The best shape of cluster for the Hubbard model on the tetragonal lattice of chains at n = 1

Spin-½ electrons move on an infinite three-dimensional lattice. The bond vectors, in the lattice basis, are of two types:
  α (chains): (1,0,0), with t = 1
  β (between chains): (0,1,0), (0,0,1), with t = 0.7
Each site has six bonds.

  H = −Σ_bonds t T_ij + Σ_sites (U/2) q_i²,

with T_ij = Σ_σ (c†_iσ c_jσ + h.c.) and q_i = n_i − 1. Here U = 8. There is n = 1 electron per site, and e is the ground-state energy per site.

Which of these clusters of six sites gives the highest lower bound on e? Sites are named by position, so 100 is the site at (1,0,0).
  (a) 000 001 002 010 012 110
  (b) 001 002 010 011 101 201
  (c) 011 100 101 111 112 201
  (d) 011 100 101 111 112 211
  (e) 011 101 110 111 112 211
  (f) 010 011 100 110 111 200
  (g) 000 001 010 011 100 101
  (h) 000 001 010 100 101 110
  (i) 000 001 100 101 200 201

Bounds are rounded outwards (lower ones down, upper ones up), and a tiny safety margin can shift even round values. Gaps come from the printed numbers.

Averaging a ground state over the lattice's symmetries keeps its energy and gives equivalent terms equal means. So if a cluster operator h has the same total coefficient, for each type of term, as one cell of H, then e = ⟨h⟩, which is at least the lowest level λ of h over all sectors of particle number and Sᶻ. Particle–hole symmetry makes a chemical potential unnecessary. A cluster's means refer to the lowest state of h, or to a mixture if there are several. A cell has one α bond and two β bonds, so with the sites numbered as listed, equal weights are:
cluster | bonds | shape | weight of a bond (α, β) | of a site
(a) | α 46, β 12 14 23 35 | path | 1, 1/2 | 1/6
(b) | α 15 56, β 12 14 34 | tree | 1/2, 2/3 | 1/6
(c) | α 14 36, β 23 34 45 | tree | 1/2, 2/3 | 1/6
(d) | α 14 46, β 23 34 45 | tree | 1/2, 2/3 | 1/6
(e) | α 14 46, β 24 34 45 | star | 1/2, 2/3 | 1/6
(f) | α 14 25 36, β 12 34 45 | 4-ring, two dangling sites | 1/3, 2/3 | 1/6
(g) | α 15 26, β 12 13 24 34 56 | two 4-rings | 1/2, 2/5 | 1/6
(h) | α 14 25 36, β 12 13 45 46 | two 4-rings | 1/3, 1/2 | 1/6
(i) | α 13 24 35 46, β 12 34 56 | two 4-rings | 1/4, 2/3 | 1/6

Upper bounds come from trial states. Uncorrelated sites, filled at random so as to minimize just the on-site terms, have energy 0. A Hartree–Fock state in a doubled cell (local spins up to 0.45, hardly any net spin) gives e ≤ −0.4578. Separate rods holding 2/3 of the bonds, in matrix-product states of bond dimension 50, give e ≤ −0.3824. A gap is the distance from a lower bound to −0.4578, relative to the energy 0.4578 gained over the uncorrelated sites.

N lists the particle numbers in one optimal mixture, with uncertified probabilities.
cluster | equal weights | optimized weights | gap | N | seconds
(a) | −2.2183 | −1.7977 | 293% | 5 (0.076), 6 (0.848), 7 (0.076) | 0.6
(b) | −1.8408 | −1.3880 | 203% | 5 (0.09), 6 (0.82), 7 (0.09) | 0.7
(c) | −1.6620 | −1.3655 | 198% | 6 | 0.3
(d) | −1.6159 | −1.1266 | 146% | 5 (0.037), 6 (0.926), 7 (0.037) | 0.8
(e) | −1.3703 | −0.9341 | 104% | 6 (0.99), others (0.01) | 0.5
(f) | −1.4982 | −1.2360 | 170% | 5 (0.06), 6 (0.88), 7 (0.06) | 0.5
(g) | −1.4509 | −1.1742 | 156% | 6 | 0.2
(h) | −1.2715 | −1.1639 | 154% | 6 | 0.2
(i) | −1.4942 | −1.4798 | 223% | 6 | 0.2

Cluster (e) is best after optimization, while with equal weights (h) is best. More bonds do not settle it: (g) has 7, against 5 in (e). Reweighting helps (d) most, by 0.4893.

The weights of (a) round to
  h = −T_46 − 0.28 T_12 − 0.99 T_14 − 0.13 T_23 + 0.75 q_1² + 0.31 q_2² − 0.01 q_3² + 2.56 q_4² + 0.39 q_6².
With 0, 1, 2, … electrons the lowest levels are about 4.00, 0.71, −0.93, −1.44, −1.787, −1.799, −1.799, −1.799, −1.787, −1.44, −0.93, 0.71, 4.00. The proved minimum gives e ≥ −1.7994. A separate certificate, not shown, has less rounded coefficients, and its own minimum over all particle numbers gives −1.7977.

The weights of (d) round to
  h = −(T_14 + T_46)/2 − 0.04 T_23 − 0.72 T_34 − 0.64 T_45 + 0.02(q_1² + q_6²)/2 − 0.02 q_2² + 0.45 q_3² + 3.46 q_4² + 0.09 q_5².
The levels are about 4.00, 0.15, −0.90, −1.089, −1.125, −1.133, −1.126, −1.133, −1.125, −1.089, −0.90, 0.15, 4.00. The proved minimum gives e ≥ −1.1331. A separate certificate with less rounded coefficients gives −1.1266.

For (e), h is the sum over rows of the coefficient times the average of the operators.
operators | equal share | mean at equal shares (uncertified) | optimized coefficient, rounded
q_i², total 4:
  q_1², q_6² | 1/3 | 0.12 | 0.09
  q_2², q_3², q_5² | 1/2 | 0.10 | 0
  q_4² | 1/6 | 0.37 | 3.91
The terms that leave no choice add −(T_14 + T_46)/2 − 1.4(T_24 + T_34 + T_45)/3.
The levels are about 4.00, −0.19, −0.88, −0.914, −0.934, −0.934, −0.934, −0.934, −0.934, −0.914, −0.88, −0.19, 4.00. The proved minimum gives e ≥ −0.9341. Equal weights let ⟨q_4²⟩ exceed ⟨q_2²⟩ by 0.27, and the optimum brings both to about 0.16.

The gap 0.4763 of (e) splits among the terms of H by the difference of their uncertified means:
term | coefficient per site | mean in the bound | in the best trial state | part of the gap
T_ij on α bonds | −1 | 0.6743 | 0.4399 | 0.234
T_ij on β bonds | −1.4 | 0.6514 | 0.2972 | 0.496
q_i² | 4 | 0.1631 | 0.0995 | −0.254

Two shapes can share H, each adding its own λ. Pairing (e) with (a), (b), (c), (d), (f), (g), (h) or (i) gains nothing at this precision.

Result: −0.9341 ≤ e ≤ −0.4578, a gap of 104%. The lower bound comes from cluster (e), as worked above.

With U set to zero, the optimized bounds become (a) −3.3104, (b) −2.8143, (c) −2.8143, (d) −2.4332, (e) −2.1479, (f) −2.5334, (g) −2.4001, (h) −2.5334 and (i) −2.8001, so the lead is unchanged.